Casimir bounds for Cu₇ as a 7-site fragment of the face-centred cubic lattice

All 7 sites are Cu²⁺ (s = 1/2). H = Σ J Sᵢ·Sⱼ over 11 bonds (model values, cm⁻¹):
J = 60 on 2–4, 3–7, 4–6, 4–7, 5–6, 6–7
J = 30 on 1–3, 2–3, 3–4, 3–5, 3–6
Bound E₀, the lowest of its 128 energies, by splitting H into solvable pieces.

Bounds are rounded outwards (lower ones down, upper ones up). Gaps, the slack and its shares come from the printed numbers.

If H is a sum of pieces, E₀ is at least the sum of their lowest eigenvalues. S(A) sums the spins on the sites A, so S(A)² = Σ s(s+1) + 2Σ Sᵢ·Sⱼ. Two such spins of sizes a and b, coupled to c (written a ⊗ b → c), have S(A)·S(B) = [c(c+1) − a(a+1) − b(b+1)]/2. Images are under (2 5)(4 6).

Minimizing each bond, E₀ ≥ −5×30×(1/2)×(1/2 + 1) − 6×60×(1/2)×(1/2 + 1) = −382.5. That would need S₃·S(1,2,4,5,6,7) = −6×0.75 = −4.5, below its minimum −2.

A star is a site with some of its neighbours. A linear program shares the couplings among stars:
  30 S₃·S(1,2,4,5,6,7) ≥ −30×(1/2)×(3 + 1) = −60
  30 S₄·S(2,6,7) ≥ −30×(1/2)×(3/2 + 1) = −37.5; likewise S₆·S(4,5,7)
  30 S₄·S(2,7) ≥ −30×(1/2)×(1 + 1) = −30; likewise S₆·S(5,7)
  30 S₃·S₇ ≥ −30×(1/2)×(1/2 + 1) = −22.5
Pairs in several pieces get their full J: 2×30 = 60 on 2–4, 3–7, 4–6, 4–7 (and pairs equivalent by symmetry). So E₀ ≥ −60 − 2×37.5 − 2×30 − 22.5 = −217.5. No weights do better: ⟨Sᵢ·Sⱼ⟩ = −0.25 on 1–3, 2–3, 3–4, 3–5, 3–6, 4–6, 4–7, 6–7; −0.75 on 2–4, 3–7, 5–6 obeys all such inequalities at this energy. But it makes S(2,3,4)² = 2.25 + 2×(−2×0.25 − 0.75) = −0.25, below its minimum 0.75.

Adding triangles and tetrahedra:
  30 S₄·S(2,6,7) ≥ −30×(1/2)×(3/2 + 1) = −37.5; likewise S₆·S(4,5,7)
  30 S₇·S(3,4,6) ≥ −30×(1/2)×(3/2 + 1) = −37.5
  15 S(2,3,4)² ≥ 15×(1/2)×(3/2) = 11.25; likewise S(3,5,6)²
  30 S₃·S(1,7) ≥ −30×(1/2)×(1 + 1) = −30
Pairs in several pieces get their full J: 2×30 = 60 on 2–4, 3–7, 4–6, 4–7 (and pairs equivalent by symmetry). Subtract the squares' s(s+1) terms, 90×0.75 = 67.5. So E₀ ≥ −2×37.5 − 37.5 + 2×11.25 − 30 − 67.5 = −187.5. Bicliques such as S(3,4)·S(2,6,7) gain nothing.

S(A)², S(B)² and S(A)·S(B) commute, so mixed pieces are solvable too, bonded or not:
  24 S₄·S(2,6,7) + 4 S(2,6,7)² is least at 1/2 ⊗ 3/2 → 1: 24×(−1.25) + 4×3.75 = −15 [2 images]
  24 S₇·S(3,4,6) + 4 S(3,4,6)² is least at 1/2 ⊗ 3/2 → 1: 24×(−1.25) + 4×3.75 = −15
  −8 S₂·S(6,7) + 2 S(6,7)² is least at 1/2 ⊗ 1 → 3/2: −8×0.5 + 2×2 = 0 [2 images]
  15 S(2,3,4)² ≥ 15×(1/2)×(3/2) = 11.25; likewise S(3,5,6)²
  30 S₃·S(1,7) ≥ −30×(1/2)×(1 + 1) = −30
  −8 S₃·S(4,6) + 2 S(4,6)² is least at 1/2 ⊗ 1 → 3/2: −8×0.5 + 2×2 = 0
  6 S₂·S₄ ≥ −6×(1/2)×(1/2 + 1) = −4.5; likewise S₅·S₆
  6 S₃·S₇ ≥ −6×(1/2)×(1/2 + 1) = −4.5
Pairs in several pieces get their full J: 30 + 24 + 6 = 60 on 2–4, 3–7; 8 − 8 = 0 on 2–6, 2–7; 30 + 8 − 8 = 30 on 3–4; 2×24 + 8 + 4 = 60 on 4–6, 4–7 (and pairs equivalent by symmetry). Subtract the squares' s(s+1) terms, 138×0.75 = 103.5. So E₀ ≥ −2×15 − 15 + 2×11.25 − 30 − 2×4.5 − 4.5 − 103.5 = −169.5.

Any state's mean energy bounds E₀ from above. A collinear state with 3, 4, 5 down frustrates 3–4, 3–5, 6–7 and gives −5×15 − 3×7.5 + 2×7.5 + 15 = −67.5. In a coupled state Sᵢ acts as gᵢS(A) (projection theorem), with g = 1 at first. Joining A to B adds the energy K times the product S(A)·S(B), where K = Σ J gᵢgⱼ over the bonds between them:
  Align S(2,7) to 1: g = 1/2.
  S₅ with S₆, 1/2 ⊗ 1/2 → 0: product (0 − 0.75 − 0.75)/2 = −0.75, K = 60, energy −45.
  S(2,7) with S₄, 1 ⊗ 1/2 → 1/2: product (0.75 − 2 − 0.75)/2 = −1, K = 2×60×(1/2) = 60, energy −60; g scales by (2 − 1)/0.75 = 4/3 and −1/3.
  S₁ with S(2,4,7), 1/2 ⊗ 1/2 → 1: product (2 − 0.75 − 0.75)/2 = 0.25, K = 0, energy 0; g scales by 1/2 and 1/2.
  S(1,2,4,7) with S₃, 1 ⊗ 1/2 → 1/2: product (0.75 − 2 − 0.75)/2 = −1, K = 30×(1/2) + 30×(1/3) + 30×(−1/6) + 60×(1/3) = 40, energy −40.
So E₀ ≤ −45 − 60 − 40 = −145, with S = 1/2 carried by S(1,2,3,4,7).

method | certified E₀ | relative gap to −156.532
11 bonds | ≥ −382.50 | 144%
+ 85 stars | ≥ −217.50 | 39%
+ 7 triangles and tetrahedra | ≥ −187.50 | 20%
+ 9 bicliques | ≥ −187.50 | 20%
12 pieces as above | ≥ −169.50 | 8.3%
SDP, ⟨O†O⟩ ≥ 0 for O linear in the spins (13 moments, <0.1 s) | ≥ −231.88 | 48%
SDP, O quadratic (70 moments, <0.1 s) | ≥ −156.600 | 0.043%
collinear | ≤ −67.50 | 57%
coupled | ≤ −145.00 | 7.4%
diagonalization (blocks ≤ 14, <0.1 s) | −156.533 to −156.532 | 0

Uncertified ⟨Sᵢ·Sⱼ⟩, averaged over images, in the ground state (coupled state in brackets): −0.284 (−0.500) on 1–3, −0.179 (−0.167) on 2–3, −0.666 (−0.625) on 2–4, 0.130 (0.083) on 3–4, −0.568 (−0.333) on 3–7, −0.105 (0.000) on 4–6, −0.207 (−0.250) on 4–7. The last split's slack, −156.532 + 169.5 = 12.968, divides among its pieces by how far their means in that state (from unrounded correlations) exceed their minima:
piece | mean | minimum | share with images
30 S₃·S(1,7) | −25.55 | −30 | 34%
15 S(2,3,4)² | 12.34 | 11.25 | 17%
24 S₇·S(3,4,6) + 4 S(3,4,6)² | −13.33 | −15 | 13%
24 S₄·S(2,6,7) + 4 S(2,6,7)² | −14.31 | −15 | 11%
6 S₃·S₇ | −3.4 | −4.5 | 8%
6 S₂·S₄ | −3.99 | −4.5 | 8%
−8 S₂·S(6,7) + 2 S(6,7)² | 0.34 | 0 | 5%
−8 S₃·S(4,6) + 2 S(4,6)² | 0.49 | 0 | 4%

Diagonalization finds S = 1/2 for the ground state. It puts other total spins, led by 3/2, above −113.95, so at least 42.582 cm⁻¹ higher.